17 particles with the inverse-cube repulsion 1/r³ in a periodic 2D cell

17 identical classical particles lie in a periodic cell of area 17, which is a 60° rhombus. They and their images interact by v(r) = 1/r³. Enclose e₀, the least value of the energy per particle e.

Bounds, including those on the frustration, are rounded outwards (lower ones down, upper ones up). Gaps come from the printed bounds.

The edges are 4.431, 4.431, and the wave exp(2πik·x) with indices (n₁ n₂) has k² = q/14.722, where q = n₁² + n₂² − n₁n₂. Take Ewald's split v = s + w with s = ∫ exp(−τr²) τ^(1/2) dτ/Γ(3/2) over τ > π, and let a hat denote the Fourier transform. Then e = b + ½ Σ s(r) + ½ Σ m ŵ(k). The first sum is over a particle's partners and images, averaged over particles, and the second over k ≠ 0, with m = |Σ exp(2πik·x)|²/289. The constant is b = [ŵ(0) − w(0)]/2 = 4.1888. Both sums are nonnegative, so e₀ ≥ 4.188.

A Bravais lattice fits if its reciprocal basis has integer indices with determinant ±17. The best found are:
basis | q | first three r (partners) | ½ Σ s | ½ Σ m ŵ | e, at most
(1 4) (5 3) | 13, 19 | 0.94 (2), 1.136 (2), 1.194 (2) | 0.211 | 0.131 | 4.531
(1 3) (6 1) | 7, 31 | 0.69 (2), 1.379 (2), 1.451 (2) | 1.21 | 0.54 | 5.94
(1 2) (9 1) | 3, 73 | 0.451 (2), 0.903 (2), 1.354 (2) | 8.2 | 2.2 | 14.6
(1 0) (9 17) | 1, 217 | 0.261 (2), 0.521 (2), 0.782 (2) | 57.94 | 6.63 | 68.8
The best of 304 numerical descents is lower by 0.024. A particle's nearest partners average 0.35 at 0.91, 0.71 at 0.96, 0.35 at 0.97, 0.35 at 1.06, 0.71 at 1.08 and 0.71 at 1.10, and its verified energy gives e₀ ≤ 4.507.

Following Delsarte and Yudin, move a function g(x) = Σ g_k cos(2πk·x)/17 from the first sum to the second. Both stay nonnegative if g lies below s summed over images and g_k ≥ −ŵ(k), and the bound rises by [g₀ − g(0)]/2. Linear programs find g, and Taylor bounds on boxes prove the inequality. Gaps are relative to the 0.318 between b and the upper bound. Unused waves have g_k = 0, so their ½ Σ m ŵ is dropped, which is listed for the best trial on the same scale. The relaxed (dual) optimum can give an unused wave an impossible m ≤ −0.002, and the first with k² < 5.5 is named.
q up to | waves | lower bound | gap | dropped | violated | seconds
4 | 18 | 4.255 | 79% | 37% | m(3 2) = −0.24 | 0.1
9 | 36 | 4.338 | 53% | 35% | m(4 2) = −0.045 | 0.1
16 | 60 | 4.405 | 32% | 4.3% | m(5 5) = −0.11 | 0.2
31 | 120 | 4.452 | 17% | under 0.1% | m(7 4) = −0.15 | 0.1
49 | 186 | 4.456 | 16% | under 0.1% | m(8 6) = −0.12 | 0.4
73 | 264 | 4.456 | 16% | under 0.1% | m(10 5) = −0.016 | 0.2
So 4.456 ≤ e₀ ≤ 4.507.

Some waves of the best certificate, with m averaged over those related by symmetry (uncertified; 0 means zero within the solvers' tolerance):
indices | number | q | k | ŵ | ŵ + g_k | m, relaxed | m, trial
(1 1) | 6 | 1 | 0.261 | 4.87 | 5.59 | 0 | 0.0001
(2 1) | 6 | 3 | 0.451 | 2.03 | 2.39 | 0 | 2×10⁻⁶
(2 2) | 6 | 4 | 0.521 | 1.41 | 1.65 | 0 | 0.0017
(3 2) | 12 | 7 | 0.690 | 0.537 | 0.534 | 0 | 4×10⁻⁵
(3 3) | 6 | 9 | 0.782 | 0.298 | 0.248 | 0 | 0.0061
(4 2) | 6 | 12 | 0.903 | 0.128 | 0.0353 | 0 | 0.026
(4 3) | 12 | 13 | 0.940 | 0.0979 | 0.023 | 0 | 0.011
(4 4) | 6 | 16 | 1.042 | 0.0442 | 0 | 0.64 | 0.61
(5 3) | 12 | 19 | 1.136 | 0.0204 | 0 | 0.16 | 0.070
(5 4) | 12 | 21 | 1.194 | 0.0123 | 0 | 0.019 | 0.050
(5 5) | 6 | 25 | 1.303 | 0.00455 | 0 | 0.00062 | 0.073
Over all waves, and from unrounded values, the trial's ½ Σ (ŵ + g_k) m is 45% of the gap, with 17% from (2 2), and its pairs' s − g is the rest.

The infinite triangular crystal has e = 4.4464. This cell provably frustrates it, by between 0.0096 and 0.061 per particle.